A correlation in the Ising antiferromagnet on the bow-tie lattice with two types of bond

The infinite bow-tie lattice has sites A and B in each cell (x,y). With a bare letter meaning cell 0, the bonds of type 1 are the translates of A–A(1,0), A–B and A–B(0,−1); those of type 2 are the translates of A–B(−1,0) and A–B(−1,−1). Each site has a spin + or −, and δᵢⱼ is 1 for equal spins and 0 otherwise. The Boltzmann weight has a factor (3/4)^δᵢⱼ for each bond of type 1 and (3/5)^δᵢⱼ for each bond of type 2. Up to a shift of the energy's zero, that is H = −ΣJσᵢσⱼ with βJ₁ = −0.144 and βJ₂ = −0.255. Bound ⟨δᵢⱼ⟩ on sites A and A(1,0), averaged over the lattice's symmetries, in any periodic Gibbs state.

Bounds are rounded outwards (lower ones down, upper ones up), and the gaps between them come from the printed numbers.

Averaging over lattice symmetries and reversing all spins keeps a state Gibbs. In a Gibbs state any finite set of free sites has Boltzmann probabilities given its boundary (the Dobrushin–Lanford–Ruelle equations), but the boundary's distribution is unknown. So any quantity's average lies between its least and greatest conditional mean, and terms that average to zero by symmetry may be added to it first. The tables give these conditional means, with one boundary state for each distinct row of means, and in each ⟨X⟩ is the wanted average.

Let site 0 = A be free, with the boundary 1 = A(1,0), 2 = A(−1,0), 3 = B, 4 = B(0,−1), 5 = B(−1,0), 6 = B(−1,−1). Take X = δ₀₁, Y = (δ₀₅ + δ₀₆)/2, V = (δ₁₃ + δ₁₄)/2 and W = δ₀₂. By symmetry ⟨Y⟩ = ⟨V⟩ and ⟨X⟩ = ⟨W⟩.
boundary | odds +:− | X | Y | V | W | X − (1/6)(Y − V) − (4/5)(X − W) | X − (1/4)(Y − V) − (3/7)(X − W)
++++++ | 729:6400 | 0.102 | 0.102 | 1 | 0.102 | 0.252 | 0.327
+++++− | 81:256 | 81/337 | 1/2 | 1 | 81/337 | 0.324 | 0.365
++++−− | 225:256 | 225/481 | 256/481 | 1 | 225/481 | 0.546 | 0.585
+++−++ | 81:400 | 81/481 | 81/481 | 1/2 | 81/481 | 0.224 | 0.251
+++−+− | 9:16 | 9/25 | 1/2 | 1/2 | 9/25 | 0.360 | 0.360
+++−−− | 25:16 | 25/41 | 16/41 | 1/2 | 25/41 | 0.628 | 0.637
++−−++ | 9:25 | 9/34 | 9/34 | 0 | 9/34 | 15/68 | 0.199
++−−+− | 1:1 | 1/2 | 1/2 | 0 | 1/2 | 0.417 | 0.375
++−−−− | 25:9 | 25/34 | 9/34 | 0 | 25/34 | 0.691 | 91/136
+−++++ | 81:400 | 81/481 | 81/481 | 1 | 400/481 | 0.838 | 0.661
+−+++− | 9:16 | 9/25 | 1/2 | 1 | 16/25 | 0.667 | 0.605
+−++−− | 25:16 | 25/41 | 16/41 | 1 | 16/41 | 0.536 | 0.668
+−+−++ | 9:25 | 9/34 | 9/34 | 1/2 | 25/34 | 0.680 | 0.525
+−+−+− | 1:1 | 1/2 | 1/2 | 1/2 | 1/2 | 0.500 | 0.500
+−+−−− | 25:9 | 25/34 | 9/34 | 1/2 | 9/34 | 0.398 | 0.592
+−−−++ | 16:25 | 16/41 | 16/41 | 0 | 25/41 | 0.501 | 0.387
+−−−+− | 16:9 | 16/25 | 1/2 | 0 | 9/25 | 0.333 | 0.395
+−−−−− | 400:81 | 400/481 | 81/481 | 0 | 81/481 | 0.273 | 0.505
X − (1/6)(Y − V) − (4/5)(X − W) is least at ++−−++, so ⟨X⟩ ≥ 15/68. X − (1/4)(Y − V) − (3/7)(X − W) is greatest at ++−−−−, so ⟨X⟩ ≤ 91/136.

Using every such identity gives a linear program for the boundary states' probabilities. Each row below adds one set of free sites, which replaces any that it contains. Gaps are relative to |⟨δᵢⱼ⟩ − 1/2|, the distance from random states, which is 0.0340 at the last row's midpoint.
region added | unknowns | ⟨δᵢⱼ⟩ ≥ | ⟨δᵢⱼ⟩ ≤ | gap | time
each single site | 26 | 0.348 | 0.601 | 744% | 0.02 s
B(−1,−1), A | 64 | 0.409 | 0.508 | 291% | 0.02 s
B(0,−1), A | 128 | 0.409 | 0.503 | 276% | 0.05 s
A, A(1,0) | 200 | 0.437 | 0.496 | 174% | 0.09 s
B(−1,−1), B(0,−1), A | 136 | 0.438 | 0.494 | 165% | 0.04 s
B(−1,−1), B(−1,0), A | 208 | 0.443 | 0.494 | 150% | 0.09 s
B(−1,0), A, B, A(0,1) | 216 | 0.443 | 0.494 | 150% | 0.07 s
B(−1,−1), B(0,−1), B(−1,0), A, B | 216 | 0.445 | 0.494 | 144% | 0.07 s
B(−1,−1), B(0,−1), B(−1,0), A, B, A(0,1) | 328 | 0.448 | 0.485 | 109% | 0.3 s
B(−1,0), A, B, A(1,0), B(1,0), A(0,1), A(1,1) | 528 | 0.460 | 0.472 | 35% | 1 s

In row 9, the range is [0.306, 0.717] from one region and its own symmetries alone, the same with identities between single sites and [0.447, 0.487] with those between pairs. Using translations as the only lattice symmetry gives [0.448, 0.486]. The largest shifts, in total variation, that each neighbour alone can cause in a site's distribution sum to as much as 4×0.142 + 2×256/1025 ≈ 1.07, so Dobrushin's criterion does not apply. With the weight (3/4)^(δᵢⱼ) changed to w^(δᵢⱼ), row 9 gives [0.348, 0.428] at w = 2/5, [0.406, 0.478] at w = 3/5, [0.468, 0.490] at w = 5/6 and [0.483, 0.495] at w = 10/11.